Interstitial ordering on the simple cubic lattice, with a hard core, V₅ and V₇

The infinite simple cubic lattice consists of the integer points (x, y, z), with metric R² = x² + y² + z². Each site has an occupation n = 0 or 1, and H = Σ V nᵢnⱼ, counting each pair once, with couplings labelled by symmetry class. No two particles may form a pair of class 1, 2, 3 or 4. The particles model guest atoms in the tetrahedral holes of an fcc metal, ignoring any lower symmetry of the host.

class | R² | example | pairs per site
1 | 1 | (0,0,0) to (1,0,0) | 3
2 | 2 | (0,0,0) to (1,1,0) | 6
3 | 3 | (0,0,0) to (1,1,1) | 4
4 | 4 | (0,0,0) to (2,0,0) | 3
5 | 5 | (0,0,0) to (2,1,0) | 12
7 | 8 | (0,0,0) to (2,2,0) | 6

Bound the least energy per site E₀ at each filling θ from 0 to close packing, for (V₅, V₇) = (5, 3).

With spatial averages θ = ⟨n⟩ and P = ⟨nᵢnⱼ⟩, the energy per site is E = 12V₅P₅ + 6V₇P₇. An inequality that holds in every state of a small cluster can be averaged over all the cluster's symmetry images. That makes it a linear constraint on these moments in any configuration, periodic or not. Below, a, b, c, … are the values on a cluster's sites, in order, and brackets give the classes of their pairs. Coexisting domains of two structures attain the chord between their points (θ, E). Kanamori's method proves a chord to be E₀ by writing E minus the chord as a sum of nonnegative terms.

For (5, 3), E = 60P₅ + 18P₇. A search of periodic cells suggests these structures, with moments (θ, P₅, P₇):
I: the empty lattice; (0, 0, 0); E = 0
II: particles only where 5x − y + 3z ≡ 0 mod 14 (14-site cell); (1/14, 0, 0); E = 0
III: particles only where 3x + 5y − z ≡ 0 mod 12 (12-site cell); (1/12, 0, 1/72); E = 1/4
IV: particles only where 4x − y − 2z ≡ 0 mod 9 (9-site cell); (1/9, 1/36, 0); E = 5/3

Chord I–II is exact, as E = 60P₅ + 18P₇ ≥ 0.
On the 23-site cluster a (0,0,0), b (1,0,0), c (2,0,0), d (0,1,0), e (1,1,0), f (2,1,0), g (0,2,0), k (1,2,0), l (2,2,0), m (0,0,1), o (1,0,1), p (2,0,1), r (0,1,1), s (1,1,1), t (2,1,1), u (0,2,1), v (1,2,1), w (2,2,1), β (1,0,2), γ (0,1,2), ζ (1,1,2), η (2,1,2), κ (1,2,2), add these lines, whose means follow the arrows:
  9ζ − 2(a + c + g + l) − 3(b + d + e + f + k + m + o + p + r + s + t + u + v + w) → −41θ
  3(af + ak + ap + au + bg + bl + bv + cd + ck + cm + cw + dl + dt + fg + fr + gm + gw + ko + lp + lu + mt + mv + ou + ow + pr + pv + rw + tu) → 84P₅
  12(al + cg) + 3(mw + pu) → 30P₇
  3(bu + bw + dp + dw + fm + fu + km + kp) + 2(at + av + cr + cv + go + gt + lo + lr) − 10(aζ + cζ + gζ + lζ) → 0, in a further class 6, with R² = 6
  2(aw + cu + gp + lm) − (aη + aκ + cγ + cκ + gβ + gη + lβ + lγ) → 0, in a further class 8, with R² = 9
Over 252 allowed states the least sum is −3, so L₁ = 3 − 41θ + 84P₅ + 30P₇ ≥ 0.
Chord II–III is not proved: E − (21θ − 63/41) = (21/41)L₁ + (696/41)P₅ + (108/41)P₇ ≥ 0 falls 3/82 short, at moments (3/41, 0, 0) for which no structure was found.
On the 19-site cluster a (0,0,0), b (1,0,0), c (2,0,0), d (0,1,0), e (1,1,0), f (2,1,0), g (0,2,0), k (1,2,0), l (2,2,0), m (0,0,1), o (1,0,1), p (2,0,1), r (0,1,1), s (1,1,1), t (2,1,1), u (0,2,1), v (1,2,1), w (2,2,1), β (1,1,2), add:
  β − (b + d + e + f + k + m + o + p + r + s + t + u + v + w) → −13θ
  bv + bβ + dt + dβ + fr + fβ + ko + kβ + mt + mv + ou + ow + pr + pv + rw + tu → 16P₅
  2(al + cg) + mw + pu → 6P₇
  bu + bw + dp + dw + fm + fu + km + kp − 2(aβ + cβ + gβ + lβ) → 0, in class 6
Over 116 allowed states the least sum is −1, so L₂ = 1 − 13θ + 16P₅ + 6P₇ ≥ 0.
On a cluster of 25 sites, optimized weights (not listed), checked on all 769 allowed states, give L₃ = 7 − 85θ + 88P₅ + 6P₇ ≥ 0.
Chord III–IV is exact, as E − (51θ − 4) = (17/6)L₂ + (1/6)L₃ ≥ 0.
On a (0,−1,0), b (−1,0,0), c (1,0,0), d (0,1,0), e (0,0,2) [ab, ac, ad, bc, bd, cd excluded; ae, be, ce, de in class 5], the integer N = a+b+c+d−e has ⟨N⟩ = 3θ and ⟨N²⟩ = 5θ − 8P₅, so N(N−1) ≥ 0 gives L₄ = θ − 4P₅ ≥ 0.
On a (0,0,−1), b (1,0,−1), c (0,−1,0), d (1,−1,0), e (0,0,0), f (1,0,0), g (0,1,0), k (1,1,0), l (0,0,1), m (1,0,1) [ab, ac, ad, ae, af, ag, ak, al, bc, bd, be, bf, bg, bk, bm, cd, ce, cf, cg, cl, cm, de, df, dk, dl, dm, ef, eg, ek, el, em, fg, fk, fl, fm, gk, gl, gm, kl, km, lm excluded; am, bl, ck, dg in 5], N = a+b+c+d+e+f+g+k+l+m has ⟨N⟩ = 10θ and ⟨N²⟩ = 10θ + 8P₅, so (N−1)(N−2) ≥ 0 gives L₅ = 1 − 10θ + 4P₅ ≥ 0.
Also 1/9 − θ = (1/9)L₄ + (1/9)L₅, so IV is close-packed.

A linear program at fixed θ also bounds E₀, starting from the range that the one-site moment leaves each term alone (Fréchet's inequalities). The table gives its bound at the θ of II, III and IV as larger clusters are admitted, and the worst gap there, relative to |E| = 5/3 of IV.

θ | 1/14 | 1/12 | 1/9 | gap
each term alone (Fréchet) | 0 | 0 | 0 | 100%
plus L on ≤ 5 sites | 0 | 0 | 0 | 100%
plus L on ≤ 10 sites | 0 | 0 | 5/3 | 15%
plus L on ≤ 19 sites | 0 | 1/4 | 5/3 | 0
plus L on ≤ 23 sites | 0 | 1/4 | 5/3 | 0
plus L on ≤ 25 sites | 0 | 1/4 | 5/3 | 0

The searches whose results were kept took 0.4 s, with candidate clusters and inequalities already listed.